Which solvable potential comes closest to the tanh-regularized Coulomb potential?

In the continuum in three dimensions, H = −½∇² + V(r) in atomic units, with V(r) = −tanh(0.1r)/r. With n radial nodes, bound the levels (n = 1, ℓ = 2), (n = 2, ℓ = 1), (n = 3, ℓ = 0) and (n = 0, ℓ = 6) by pointwise comparison with solvable potentials. Errors, in brackets, are relative to the binding energy.

Bounds are rounded outwards (lower ones down, upper ones up). Errors and the gap come from the printed numbers.

Let U be V plus the centrifugal term. If U − W ≥ c everywhere, min–max puts each level above c plus W's level, and U − W ≤ c puts it below. Each c is proved in interval arithmetic, for rounded parameters. Only some of the forms tried are listed. On each side the last is the best, leaving aside any that barely improves on a simpler one. Errors are measured from the middle of the node count's interval.

For n = 1, ℓ = 2, U = −tanh(0.1r)/r + 3/r², and a validated node count gives −0.023454 < E < −0.023453.
- The Coulomb form, W = ½[s(s − 1)/r² − b/r], has the level ½[−b²/(2n + 2s)²]. With s = 3 and b = 1.63: W = 3/r² − 0.815/r and U − W ≥ −0.00746, tightest at r ≈ 20. Adding ½[−(1.63/8)²] ≈ −0.02076 gives E ≥ −0.0283 (21%).
- The Pöschl–Teller form, W = ½[α²s(s − 1)/sinh²(αr) − α²b(b + 1) sech²(αr)], has the level ½[−α²(b − s − 2n)²] if b > s + 2n. With α = 0.048, s = 2.71 and b = 6.78: W = 0.0053384832/sinh²(0.048r) − 0.0607661568 sech²(0.048r) and U − W ≥ −0.019026, tightest at r ≈ 10 and 33. Adding ½[−(0.048·2.07)²] ≈ −0.004936 gives E ≥ −0.02397 (2.2%).
- From below, the search found no gain from moving s away from 3 in the Coulomb form.
- The oscillator form, W = ½[s(s − 1)/r² + b²r²], has the level ½[b(4n + 2s + 1)]. With s = 3 and b = 0.00562: W = 3/r² + 0.0000157922r² and U − W ≤ −0.04729, tightest at r ≈ 31. Adding ½[0.00562·11] ≈ 0.03091 gives E ≤ −0.0163 (31%).
- Pöschl–Teller, with α = 0.029, s = 3 and b = 11.8: W = 0.002523/sinh²(0.029r) − 0.06351232 sech²(0.029r) and U − W ≤ 0.00042, tightest at r ≈ 26 and ∞. Adding ½[−(0.029·6.8)²] ≈ −0.01944 gives E ≤ −0.0190 (19%).
- Kratzer, with s = 4.43 and b = 2.51: W = 7.59745/r² − 1.255/r and U − W ≤ 0.003589, tightest at r ≈ 34. Adding ½[−(2.51/10.86)²] ≈ −0.026709 gives E ≤ −0.02312 (1.4%).
- From above, the search found no gain from moving s away from 3 in the oscillator form.
The gap is 3.6%. This is how far the two best curves lie from U:
r | 7.9 | 14 | 30 | 39 | 49
probability inside r | 2% | 16% | 49% | 86% | 98%
Pöschl–Teller, below | 0.00116 | 0.00078 | 0.00008 | 0.00034 | 0.00184
Kratzer, above | 0.00174 | 0.00064 | 0.00003 | 0.00005 | 0.00030

For n = 2, ℓ = 1, U = −tanh(0.1r)/r + 1/r², and a validated node count gives −0.020256 < E < −0.020255.
- Coulomb, with s = 2 and b = 1.62: W = 1/r² − 0.81/r and U − W ≥ −0.00771, tightest at r ≈ 20. Adding ½[−(1.62/8)²] ≈ −0.02050 gives E ≥ −0.0283 (40%).
- Pöschl–Teller, with α = 0.046, s = 1.79 and b = 7.57: W = 0.0014961178/sinh²(0.046r) − 0.0686376442 sech²(0.046r) and U − W ≥ −0.01796, tightest at r ≈ 7.3 and 38. Adding ½[−(0.046·1.78)²] ≈ −0.00335 gives E ≥ −0.0214 (5.7%).
- Oscillator, with s = 2 and b = 0.00354: W = 1/r² + 0.0000062658r² and U − W ≤ −0.03483, tightest at r ≈ 43. Adding ½[0.00354·13] ≈ 0.02301 gives E ≤ −0.0118 (42%).
- Pöschl–Teller, with α = 0.024, s = 2 and b = 13.1: W = 0.000576/sinh²(0.024r) − 0.05319648 sech²(0.024r) and U − W ≤ 0.00004, tightest at r ≈ 32 and ∞. Adding ½[−(0.024·7.1)²] ≈ −0.01452 gives E ≤ −0.0144 (29%).
- Kratzer, with s = 3.72 and b = 2.37: W = 5.0592/r² − 1.185/r and U − W ≤ 0.002116, tightest at r ≈ 43. Adding ½[−(2.37/11.44)²] ≈ −0.021459 gives E ≤ −0.01934 (4.5%).

For n = 3, ℓ = 0, U = −tanh(0.1r)/r, and a validated node count gives −0.01724 < E < −0.01723.
- Coulomb, with s = 1 and b = 1.63: W = −0.815/r and U − W ≥ −0.00746, tightest at r ≈ 20. Adding ½[−(1.63/8)²] ≈ −0.02076 gives E ≥ −0.0283 (64%).
- Pöschl–Teller, with α = 0.045, s = 0.94 and b = 8.34: W = −0.000057105/sinh²(0.045r) − 0.078869295 sech²(0.045r) and U − W ≥ −0.01693, tightest at r ≈ 3.7 and 43. Adding ½[−(0.045·1.4)²] ≈ −0.00198 gives E ≥ −0.0190 (10%).
- Oscillator, with s = 1 and b = 0.00236: W = 0.0000027848r² and U − W ≤ −0.02658, tightest at r ≈ 56. Adding ½[0.00236·15] ≈ 0.01770 gives E ≤ −0.0088 (49%).
- Pöschl–Teller, with α = 0.02, s = 1 and b = 14.5: W = −0.04495 sech²(0.02r) and U − W ≤ 0.00019, tightest at r ≈ 38 and ∞. Adding ½[−(0.02·7.5)²] ≈ −0.01125 gives E ≤ −0.0110 (36%).
- Kratzer, with s = 3.25 and b = 2.26: W = 3.65625/r² − 1.13/r and U − W ≤ 0.00116, tightest at r ≈ 8.0 and 56. Adding ½[−(2.26/12.5)²] ≈ −0.01634 gives E ≤ −0.0151 (12%).

For n = 0, ℓ = 6, U = −tanh(0.1r)/r + 21/r², and a validated node count gives −0.0101813 < E < −0.0101812.
- Pöschl–Teller, with α = 0.02, s = 4.76 and b = 8.39: W = 0.00357952/sinh²(0.02r) − 0.01575642 sech²(0.02r) and U − W ≥ −0.0076005, tightest at r ≈ 36 and 63. Adding ½[−(0.02·3.63)²] ≈ −0.0026354 gives E ≥ −0.010236 (0.54%).
- Coulomb, with s = 7 and b = 2: W = 21/r² − 1/r and U − W ≥ 0, tightest at r = ∞. Adding ½[−(2/14)²] ≈ −0.0102041 gives E ≥ −0.010205 (0.23%).
- Oscillator, with s = 7 and b = 0.0024: W = 21/r² + 0.00000288r² and U − W ≤ −0.02688, tightest at r ≈ 56. Adding ½[0.0024·15] ≈ 0.01800 gives E ≤ −0.0088 (14%).
- Pöschl–Teller, with α = 0.015, s = 7 and b = 16.2: W = 0.004725/sinh²(0.015r) − 0.031347 sech²(0.015r) and U − W ≤ 0.000169, tightest at r ≈ 53. Adding ½[−(0.015·9.2)²] ≈ −0.009522 gives E ≤ −0.00935 (8.2%).
- Kratzer, with s = 7.56 and b = 2.3: W = 24.7968/r² − 1.15/r and U − W ≤ 0.0014832, tightest at r ≈ 50. Adding ½[−(2.3/15.12)²] ≈ −0.0115697 gives E ≤ −0.010086 (0.94%).

By these comparisons, the step from (n = 1, ℓ = 2) up to (n = 2, ℓ = 1) is between 0.0017 and 0.0047, which proves their order.